Gap of a valence-bond solid of spins 3/2, 1 and 2

An infinite chain repeats the sites A, B, C, D, E, F, of spins 3/2, 1, 1, 3/2, 2, 2. H = Σhᵢ has P(5/2) on AB, P(2) on BC, P(5/2) on CD, P(5/2) + 3P(7/2) on DE, P(3) + 3P(4) on EF and P(5/2) + 3P(7/2) on FA, where P(J) projects two neighbours on total spin J. Bound the bulk gap Δ.

All bounds are rounded outwards (lower ones down, upper ones up). The percentage width comes from the printed bounds, as does the percentage after “at least”, which is rounded down.

The ground state Ω has n = 1, 1, 1, 2, 2, 2 spin-½ singlets on AB, BC, CD, DE, EF, FA, which caps J at 3/2, 1, 3/2, 3/2, 2, 3/2, and is unique by the AKLT argument. With x = Sᵢ·Sᵢ₊₁:
AB, CD: J = 1/2, 3/2, 5/2 has x = −5/2, −1, 3/2, so h = (2x + 5)(x + 1)/20
BC: J = 0, 1, 2 has x = −2, −1, 1, so h = (x + 2)(x + 1)/6
DE, FA: J = 1/2, 3/2, 5/2, 7/2 has x = −9/2, −3, −1/2, 3, so h = −(2x + 9)(x + 3)(x − 10)/210
EF: J = 0, 1, 2, 3, 4 has x = −6, −5, −3, 0, 4, so h = −(x + 6)(x + 5)(x + 3)(x − 7)/630

Upper bounds. The single mode ΣuᵢSᵢᶻΩ is orthogonal to Ω. Sᵢᶻ raises a bond's total spin J by at most 1, so the bond costs K|uᵢ − uᵢ₊₁|², with K the product of the top J's probability, the mean squared matrix element and the first penalty. Correlations are ⟨SᵢᶻSⱼᶻ⟩ = (Sᵢ+1)(Sⱼ+1)/3 times −n/(n+2) for each bond between.
bond | J: probability | squared element | K | −n/(n+2)
AB | 1/2: 4/9, 3/2: 5/9 | 3/2 → 5/2: 3/10 | 1/6 | −1/3
BC | 0: 1/3, 1: 2/3 | 1 → 2: 5/18 | 5/27 | −1/3
CD | 1/2: 4/9, 3/2: 5/9 | 3/2 → 5/2: 3/10 | 1/6 | −1/3
DE | 1/2: 1/2, 3/2: 1/2 | 3/2 → 5/2: 7/10 | 7/20 | −1/2
EF | 0: 1/5, 1: 9/20, 2: 7/20 | 2 → 3: 4/5 | 7/25 | −1/2
FA | 1/2: 1/2, 3/2: 1/2 | 3/2 → 5/2: 7/10 | 7/20 | −1/2
For uᵢ = (−1)ⁱ a cell has energy 4046/675 and squared norm 3415/129, so Δ ≤ 0.227. Multiplying uᵢ by 1, 1, 1, 1, 2, 2 on A, B, C, D, E, F changes these to 17353/1350 and 37631/645, so Δ ≤ 0.221. Optimizing a plane wave that alters Ω's matrix-product tensors on 1, 2, 3 sites (23, 85, 273 parameters, 0.2 s) gives Δ ≤ 0.219, 0.1883, 0.1868 at a phase per cell of 0. On 2 sites, waves with Sᶻ = 0, 1, 2 give 0.1883, 0.1883, 0.529.

On three sites the penalized spins of the two bonds overlap by 6j symbols. The lowest sectors of h₁ + h₂ with several states in which both bonds can be penalized:
sites | total spin | bond spins | overlaps | least nonzero level
ABC | 3/2 | 5/2 × 2 | [[√5/10]] | 20E² − 40E + 19 = 0, E = (10 − √5)/10
ABC | 5/2 | 5/2 × 2 | [[√30/10]] | 10E² − 20E + 7 = 0, E = (10 − √30)/10
CDE | 3/2 | 5/2 × 5/2 | [[3/10]] | 7/10
CDE | 5/2 | 5/2 × 5/2,7/2 | [[6√14/35,1/√35]] | 175E³ − 875E² + 1138E − 294 = 0, E = 0.3422
CDE | 7/2 | 5/2 × 5/2,7/2 | [[3√105/35,2√70/35]] | 35E² − 175E + 194 = 0, E = 1.659
DEF | 3/2 | 5/2,7/2 × 3 | [[3√21/35], [√7/35]] | 175E³ − 875E² + 1195E − 441 = 0, E = 0.6036
DEF | 5/2 | 5/2,7/2 × 3,4 | [[13√14/70,3√30/70], [3√42/70,√10/70]] | 6125E⁴ − 49000E³ + 129250E² − 119310E + 21168 = 0, E = 0.2298
DEF | 7/2 | 5/2,7/2 × 3,4 | [[2√105/35,4/7], [√70/14,√6/14]] | 245E³ − 1960E² + 4736E − 3231 = 0, E = 1.153
BCD has the same least levels as ABC.
FAB has the same least levels as CDE.
EFA has the same least levels as DEF.
Over all sectors, listed or not, the nonzero levels are at least 0.4522 on ABC and BCD; 0.3422 on CDE and FAB; 0.2297 on DEF and EFA. As H² ≥ Σ(hᵢ + hᵢ₊₁)² − Σhᵢ², and h² is at most its largest weight times h, H² ≥ γH holds with γ, set by EF, equal to 0.2297 + 0.2297 − 3, which is not positive.

Lower bounds. Let εₘ be the least nonzero level of m consecutive terms with open ends. Terms more than 1 apart commute, so their products are ≥ 0, and ‖h‖ ≤ 3. Squaring the block and adding its translates, as Knabe did, then gives Δ ≥ (mεₘ − 3)/(m − 1), which no length below makes positive. More flexibly, a semidefinite program makes Σᵢⱼhᵢhⱼ/(m − |i − j|) − γΣhᵢ/m + Y⊗1 − 1⊗Y ≥ 0 on the block, where Y acts on the excited states of m − 1 terms, within each total spin. Over all translates Y cancels and only distant products are missing, so H² ≥ γH and Δ ≥ γ.
m | largest matrix | εₘ ≥ | its total spin and sites | unknowns in Y | γ | seconds
2 | 4 | 0.2297 | 5/2, DEF | 9 | fails (≈ −0.39) | 0.06
3 | 13 | 0.2073 | 1, DEFA | 98 | 0.119 | 0.3
4 | 36 | 0.1954 | 2, CDEFA | 998 | 0.1808 | 1
5 | 101 | 0.1972 | 2, CDEFAB | – | not run | 0.3
6 | 415 | 0.1954 | 2, BCDEFAB | – | not run | 2

What mattered at m = 4. Each version of that inequality is limited by a worst block state (uncertified), whose products at distance 0, 1, … add up to about the best γ, in units of its energy. With Y = 0 it has 15, 35, 35, 15% of its energy on successive terms (averaged over degenerate states), whereas Y forces equal shares, on average over where the block starts.
version | % of its energy in the leading parts of h | products by distance | γ
Y = 0 | EF(3): 44.9, DE(5/2): 22.5, FA(5/2): 22.5, AB(5/2): 4.2, the rest: 5.9 | 1.034, −1.208, 0.151, 0.002 | none
no products beyond distance 1 | EF(3): 33, DE(5/2): 22, FA(5/2): 22, AB(5/2): 8, the rest: 15 | 1.051, −1.114 | none
full | EF(3): 35, DE(5/2): 22, FA(5/2): 22, AB(5/2): 8, the rest: 13 | 1.024, −0.962, 0.116, 0.003 | 0.1808

So 0.1808 ≤ Δ ≤ 0.1868, a width of 3.2% of the upper bound. The bound from the best explicit u above is too high by at least 18%.